Weighted cluster bounds for the attractive Hubbard model on a two-dimensional net with four-rings, 10-rings and four sites per cell at n = 1

Spin-½ electrons move on an infinite two-dimensional lattice with sites A, B, C and D in each cell. Each cell's bonds, with the far end's cell offset in brackets, are of five types:
  α: A–B, A–B(1,1)
  β: B–D
  γ: C–D
  δ: B–C(0,1)
  ζ: D–D(0,1)
Coordination numbers are 2 for A and C, and 4 for B and D.

  H = −Σ_bonds t T_ij + Σ_sites (U/2) q_i²,

with T_ij = Σ_σ (c†_iσ c_jσ + h.c.) and q_i = n_i − 1. Here t = 1 and U = −2. There is n = 1 electron per site, and e is the ground-state energy per site. How well do clusters of 2 to 8 sites, and stars, bound e from below?

Bounds are rounded outwards (lower ones down, upper ones up), and levels are rounded down unless marked “about”. Unless stated otherwise, gaps and percentages come from the printed numbers.

Single bonds. Sharing each site's terms equally among its bonds writes H as a sum of two-site operators h.
  α, 2 per cell (1 = A, 2 = B): h = −T_12 − 0.5 q_1² − 0.25 q_2². With N = 0 to 4 electrons the lowest levels are −0.75, −0.375 − 0.125√65 ≥ −1.3828, −0.375 − 0.125√265 ≥ −2.4099, −0.375 − 0.125√65 ≥ −1.3828 and −0.75.
  β, 1 per cell (1 = B, 2 = D): h = −T_12 − 0.25(q_1² + q_2²). The levels are −0.5, −1.25, −0.25 − 0.25√65 ≥ −2.2656, −1.25 and −0.5.
  γ, 1 per cell (1 = C, 2 = D): the same h as α.
  δ, 1 per cell (1 = B, 2 = C): h = −T_12 − 0.25 q_1² − 0.5 q_2². The levels are −0.75, −0.375 − 0.125√65 ≥ −1.3828, −0.375 − 0.125√265 ≥ −2.4099, −0.375 − 0.125√65 ≥ −1.3828 and −0.75.
  ζ, 1 per cell (1 = D, 2 = D): the same h as β.
The minima add, so e ≥ [2 × (−2.4099) − 2.2656 − 2.4099 − 2.4099 − 2.2656]/4 = −3.5427.

Stars. Give each site its own terms and half of each of its bonds. Its neighbours then enter through a single orbital 2, with hopping ½√(Σt²).
  A: Σt² = 2 × 1², so h = −√0.5 T_12 − q_1², with lowest level −2 at N = 2.
  B: Σt² = 4 × 1², so h = −T_12 − q_1², with lowest level −0.5 − 0.5√17 ≥ −2.5616 at N = 2.
  C: Σt² = 2 × 1², so h = −√0.5 T_12 − q_1², with lowest level −2 at N = 2.
  D: Σt² = 4 × 1², so h = −T_12 − q_1², with lowest level −0.5 − 0.5√17 ≥ −2.5616 at N = 2.
So e ≥ [−2.0000 − 2.5616 − 2.0000 − 2.5616]/4 = −2.2808.

Upper bounds come from trial states. Uncorrelated sites, filled at random so as to minimize just the on-site terms, have energy −1. A BCS state (on-site pair amplitudes up to 0.28) gives e ≤ −1.9515. Separate strips holding 11/12 of the bonds, in matrix-product states of bond dimension 120, give e ≤ −1.9136. A gap is the distance from a lower bound to −1.9515, relative to the energy −1 + 1.9515 = 0.9515 gained over the uncorrelated sites.

Anderson's clusters. Averaging a ground state over the lattice's symmetries keeps its energy and gives equivalent terms equal means. So if a cluster operator h has the same total coefficient, for each type of term, as one cell of H, then 4e = ⟨h⟩, which is at least the lowest level λ of h over all sectors of particle number and Sᶻ. Particle–hole symmetry makes a chemical potential unnecessary. A cluster's means refer to the lowest state of h, or to a mixture if there are several. Several clusters (I, II, …) may share h, and then their λ add. In equal sharing, each of them counts once for every symmetric copy that it has per cell. The table gives the lower bound on e when each total is shared equally, and when the shares are optimized. Sites are named by position, so B10 is site B of cell (1,0).
row | sites | shape | bonds | largest sector | equal weights | optimized | gap | seconds
(a) | B00 C00 D00; A00 B00 C01; B00 D00 D01 | path; path; path | 1β 1γ; 1α 1δ; 1β 1ζ | 9 | −2.8720 | −2.7961 | 89% | 0.2
(b) | B00 C01 D01; A00 B00 D00; D00 C01 D01 | path; path; path | 1γ 1δ; 1α 1β; 1γ 1ζ | 9 | −2.8689 | −2.7895 | 88% | 0.2
(c) | B00 D00 C01 D01; A00 B00 D00 C01 | 4-ring; star | 1β 1γ 1δ 1ζ; 1α 1β 1δ | 36 | −2.5573 | −2.4468 | 52% | 0.2
(d) | B00 D00 C01 D01; A00 B00 C01 D01 | 4-ring; path | 1β 1γ 1δ 1ζ; 1α 1γ 1δ | 36 | −2.7278 | −2.5911 | 67% | 0.2
(e) | A00 B00 D00 C01 D01 | 4-ring, one dangling site | 1α 1β 1γ 1δ 1ζ | 100 | −2.4473 | −2.4399 | 51% | <0.1
(f) | A00 B00 C00 D00 C01 D01 | 4-ring, two dangling sites | 1α 1β 2γ 1δ 1ζ | 400 | −2.4408 | −2.4270 | 50% | 0.2
(g) | A00 A11 B11 D11 C12 D12 | 4-ring, two dangling sites | 2α 1β 1γ 1δ 1ζ | 400 | −2.2093 | −2.2030 | 26% | 0.2
(h) | A00 A11 B11 C11 D11 C12 D12 | 4-ring, three dangling sites | 2α 1β 2γ 1δ 1ζ | 1225 | −2.2114 | −2.1898 | 25% | 0.7
(i) | A00 B00 A11 B11 D11 C12 D12 | 4-ring, three dangling sites | 3α 1β 1γ 1δ 1ζ | 1225 | −2.2628 | −2.1824 | 24% | 2
(j) | A00 D10 A11 B11 C11 D11 C12 D12 | 4-ring, four dangling sites | 2α 1β 2γ 1δ 2ζ | 4900 | −2.1826 | −2.1458 | 20% | 10
With equal weights (h) and (i) each lose to some smaller cluster.

Number the sites as listed, from 1. Row (a) has bonds β 13, γ 23 in I, α 12, δ 23 in II and β 12, ζ 23 in III. Its optimized weights round to
  h on I = −0.46 T_13 − T_23 + 0.05 q_1² − 1.06 q_2² − 0.12 q_3².
  h on II = −2 T_12 − T_23 − q_1² − 1.07 q_2² + 0.06 q_3².
  h on III = −0.54 T_12 − T_23 + 0.02 q_1² − 0.66 q_2² − 0.22 q_3².
With 0, 1, 2, … electrons the lowest levels are about −1.13, −1.87, −2.859, −2.860, −2.859, −1.87, −1.13 on I; −2.01, −3.38, −5.584, −5.587, −5.584, −3.38, −2.01 on II; −0.86, −1.62, −2.739, −2.741, −2.739, −1.62, −0.86 on III. The proved minima give e ≥ [−2.8598 − 5.5870 − 2.7411]/4 ≥ −2.7970. A separate certificate, not shown, has less rounded coefficients, and its own minima over all particle numbers give −2.7961.

Row (f) has bonds α 12, β 24, γ 34 56, δ 25, ζ 46. Its optimized weights round to
  h = −2 T_12 − T_24 − 0.16 T_34 − 0.84 T_56 − T_25 − T_46 − q_1² − q_2² + 0.07 q_3² − 1.07 q_5² − 0.4 q_4² − 0.6 q_6².
The levels are about −4.00, −5.71, −8.04, −8.61, −9.62, −9.706, −9.708, −9.706, −9.62, −8.61, −8.04, −5.71, −4.00. The proved minimum gives e ≥ −9.7080/4 = −2.4270.

Row (g) has bonds α 13 23, β 34, γ 56, δ 35, ζ 46. Its optimized weights round to
  h = −2(T_13 + T_23)/2 − T_34 − T_56 − T_35 − T_46 − (q_1² + q_2²)/2 − q_3² − q_5² + 0.09 q_4² − 1.09 q_6².
The levels are about −4.00, −5.62, −7.60, −8.00, −8.812, −8.62, −8.812, −8.62, −8.812, −8.00, −7.60, −5.62, −4.00. The proved minimum gives e ≥ −8.8118/4 ≥ −2.2030.

Row (i) has bonds α 12 14 34, β 45, γ 67, δ 46, ζ 57. In its certificate, h is the sum over rows of the coefficient times the average of the operators.
operators | equal share | mean at equal shares (uncertified) | optimized coefficient, rounded
T_ij on α bonds, total −2:
  T_12 | 1/3 | 1.73 | −0.15
  T_14 | 1/3 | 0.72 | −1.01
  T_34 | 1/3 | 1.44 | −0.84
q_i² on A, total −1:
  q_1² | 1/2 | 0.64 | −0.65
  q_3² | 1/2 | 0.68 | −0.35
q_i² on B, total −1:
  q_2² | 1/2 | 0.67 | 0.1
  q_4² | 1/2 | 0.58 | −1.1
q_i² on D, total −1:
  q_5² | 1/2 | 0.67 | 0.06
  q_7² | 1/2 | 0.60 | −1.06
The terms that leave no choice add −T_45 − T_67 − T_46 − T_57 − q_6².
The levels are about −4.00, −5.55, −7.46, −7.83, −8.61, −8.728, −8.730, −8.728, −8.730, −8.728, −8.61, −7.83, −7.46, −5.55, −4.00. The proved minimum gives e ≥ −8.7299/4 ≥ −2.1825. A separate certificate with less rounded coefficients gives −2.1824. Equal weights let ⟨T_12⟩ exceed ⟨T_14⟩ by 1.01, and the optimum brings both to about 1.20.

Reweighting (i) gains 0.0804, or 26% of its gap at equal weights. By the unrounded bounds of separate runs, reweighting only T_ij gives 51% of that gain and only q_i² gives 15%.

The gap 0.2309 of (i) splits among the terms of H by the difference of their uncertified means:
term | coefficient per site | mean in the bound | in the best trial state | part of the gap
T_ij on α bonds | −0.5 | 1.2020 | 1.0583 | 0.072
T_ij on β bonds | −0.25 | 0.6921 | 0.6443 | 0.012
T_ij on γ bonds | −0.25 | 0.9796 | 1.1088 | −0.032
T_ij on δ bonds | −0.25 | 0.6013 | 0.8176 | −0.054
T_ij on ζ bonds | −0.25 | 1.4002 | 0.7550 | 0.161
q_i² on A | −0.25 | 0.6625 | 0.6110 | 0.013
q_i² on B | −0.25 | 0.5961 | 0.5342 | 0.015
q_i² on C | −0.25 | 0.7688 | 0.6538 | 0.029
q_i² on D | −0.25 | 0.6250 | 0.5651 | 0.015

Result: −2.1458 ≤ e ≤ −1.9515, a gap of 20%. The lower bound comes from row (j), by a separate certificate that is not shown.